Magnetization steps of spins 3/2 on a pair of 5-rings joined through a linking site

All 11 sites have spin s = 3/2. H = Σ J Sᵢ·Sⱼ over 12 bonds:
J = 1 on 1–2, 1–5, 1–11, 2–3, 3–4, 4–5, 6–7, 6–10, 6–11, 7–8, 8–9, 9–10
Bound the lowest energy E(S) of each total spin. With M the total Sᶻ, which M are provably the ground state's in H − hM?

Bounds on E(S) are rounded outwards (lower ones down, upper ones up), and the largest ε is rounded up. Gaps, steps and percentages come from the printed numbers.

The polarized state has E(33/2) = 12×2.25 = 27. A magnon Σ uᵢS⁻ᵢ lowers this by ε if εuᵢ = Σⱼ J sⱼ(uᵢ − uⱼ). Here Σⱼ J sⱼ is 4.5 on {1,6} and 3 on {2,3,4,5,7…11}, which leads to ε(ε − 3/2)(ε² − (15/2)ε + 45/4)²(ε² − (21/2)ε + 99/4)(ε³ − 9ε² + 18ε − 27/8) = 0. The largest ε is the top root of ε² − (21/2)ε + 99/4, just under 6.9271. With each spin split into 2s spins 1/2, magnons are bosons whose hard cores and SᶻSᶻ repulsion (J > 0) only raise the energy, so E(33/2 − k) ≥ 27 − 6.9271k, and ε is the saturation field.

For S = 7/2, split H − 0.35M into solvable pieces, whose minima add up to a lower bound. S(A) sums the spins on the sites A, and a ⊗ b → c gives the sizes of two spins and of their sum. M′ is a piece's own M:
  0.35 S₂·S₃ − 0.35M′ is least at 3/2 ⊗ 3/2 → 0: 0.35×(−3.75) − 0.35×0 = −1.3125; likewise S₄·S₅, S₇·S₈ and S₉·S₁₀
  0.85 S₁·S(2,5,11) is least at 3/2 ⊗ 9/2 → 3: 0.85×(−8.25) = −7.0125; likewise S₆·S(7,10,11)
  0.15 S₂·S(1,3) is least at 3/2 ⊗ 3 → 3/2: 0.15×(−6) = −0.9; likewise S₅·S(1,4), S₇·S(6,8) and S₁₀·S(6,9)
  0.5 S₃·S(2,4) is least at 3/2 ⊗ 3 → 3/2: 0.5×(−6) = −3; likewise S₄·S(3,5), S₈·S(7,9) and S₉·S(8,10)
  0.15 S₁₁·S(1,6) − 0.35M′ is least at 3/2 ⊗ 3 → 3/2: 0.15×(−6) − 0.35×(3/2) = −1.425
Bonds in several pieces get their full J: 0.85 + 0.15 = 1 on 1–2, 1–11; 0.5 + 0.35 + 0.15 = 1 on 2–3; 2×0.5 = 1 on 3–4 (and bonds equivalent by symmetry). The pieces' fields total 0.35 on every site. The sum is −4×1.3125 − 2×7.0125 − 4×0.9 − 4×3 − 1.425 = −36.3, so at M = S, E(S) ≥ −36.3 + 0.35S.

A moment bound minimizes ⟨H⟩ requiring only ⟨O†O⟩ ≥ 0 for spin polynomials O of a given degree (at degree 3, scalars and vectors on connected sites), and that S² acts as S(S+1) in the moments used. From degree 2 it also uses two facts about a sector's lowest state: ⟨[H, Sᵢ·Sⱼ×Sₖ]⟩ = 0, and ⟨[O, [H, O]]⟩ ≥ 0 for O = Σ c Sᵢ·Sⱼ. At S = 7/2 the sizes are 15 (<0.1 s), 298 (0.2 s) and 668 (0.4 s) moments. Certified bounds on E(S), with the pieces retuned for each S:
S | multiplets | magnons ≥ | pieces ≥ | degree 1 ≥ | degree 2 ≥ | degree 3 ≥ | trial ≤
31/2 | 10 | 20.072 | 19.666 | 6.802 | 19.892 | 20.072 | 20.073
29/2 | 55 | 13.145 | 12.333 | 1.170 | 13.450 | 13.682 | 13.708
27/2 | 220 | 6.218 | 5.689 | −4.100 | 7.594 | 7.915 | 8.018
25/2 | 704 | −0.709 | −0.429 | −9.006 | 2.203 | 2.615 | 2.886
23/2 | 1892 | −7.636 | −6.429 | −13.548 | −2.778 | −2.304 | −1.771
21/2 | 4400 | −14.563 | −12.177 | −17.728 | −7.368 | −6.860 | −6.366
19/2 | 9020 | −21.490 | −17.211 | −21.543 | −11.572 | −11.047 | −10.461
17/2 | 16,500 | −28.417 | −21.632 | −24.995 | −15.390 | −14.863 | −14.094
15/2 | 27,148 | −35.344 | −25.800 | −28.084 | −18.817 | −18.304 | −17.662
13/2 | 40,348 | −42.271 | −29.800 | −30.810 | −21.839 | −21.361 | −20.866
11/2 | 54,220 | −49.199 | −33.200 | −33.172 | −24.429 | −24.016 | −23.443
9/2 | 65,680 | −56.126 | −34.600 | −35.162 | −26.568 | −26.234 | −26.008
7/2 | 71,060 | −63.053 | −35.072 | −36.636 | −28.228 | −27.958 | −27.527
5/2 | 67,232 | −69.980 | −35.250 | −37.534 | −29.348 | −29.137 | −29.051
3/2 | 52,844 | −76.907 | −35.250 | −37.839 | −29.892 | −29.727 | −29.324
1/2 | 29,150 | −83.834 | −35.250 | −37.504 | −29.886 | −29.701 | −29.659

Relative to the spectrum's width, about 27 + 29.659 = 56.659, the worst gaps to the trial energies are 95.6% for magnons (at S = 1/2), 17% for pieces (at S = 11/2), 23% for degree 1 (at S = 31/2), 2.3% for degree 2 (at S = 17/2) and 1.4% for degree 3 (at S = 17/2).

M = S is lowest wherever its trial energy − hS is below the lower bound − hS′ of every other spin S′. That proves these steps below saturation:
  M = 5/2 between h = −29.051 + 29.727 = 0.676 and −27.958 + 29.051 = 1.093
  M = 9/2 between h = −26.008 + 27.958 = 1.95 and −24.016 + 26.008 = 1.992
  M = 27/2 between h = 8.018 − 2.615 = 5.403 and 13.682 − 8.018 = 5.664
  M = 29/2 between h = 13.708 − 7.915 = 5.793 and 20.072 − 13.708 = 6.364
  M = 31/2 between h = 20.073 − 13.682 = 6.391 and 27 − 20.073 = 6.927
The widest of these, at 29/33 of the full M, spans 8.2% of the saturation field. The table leaves M = 1/2, 3/2, 7/2, 11/2, 13/2, 15/2, 17/2, 19/2, 21/2, 23/2 and 25/2 undecided.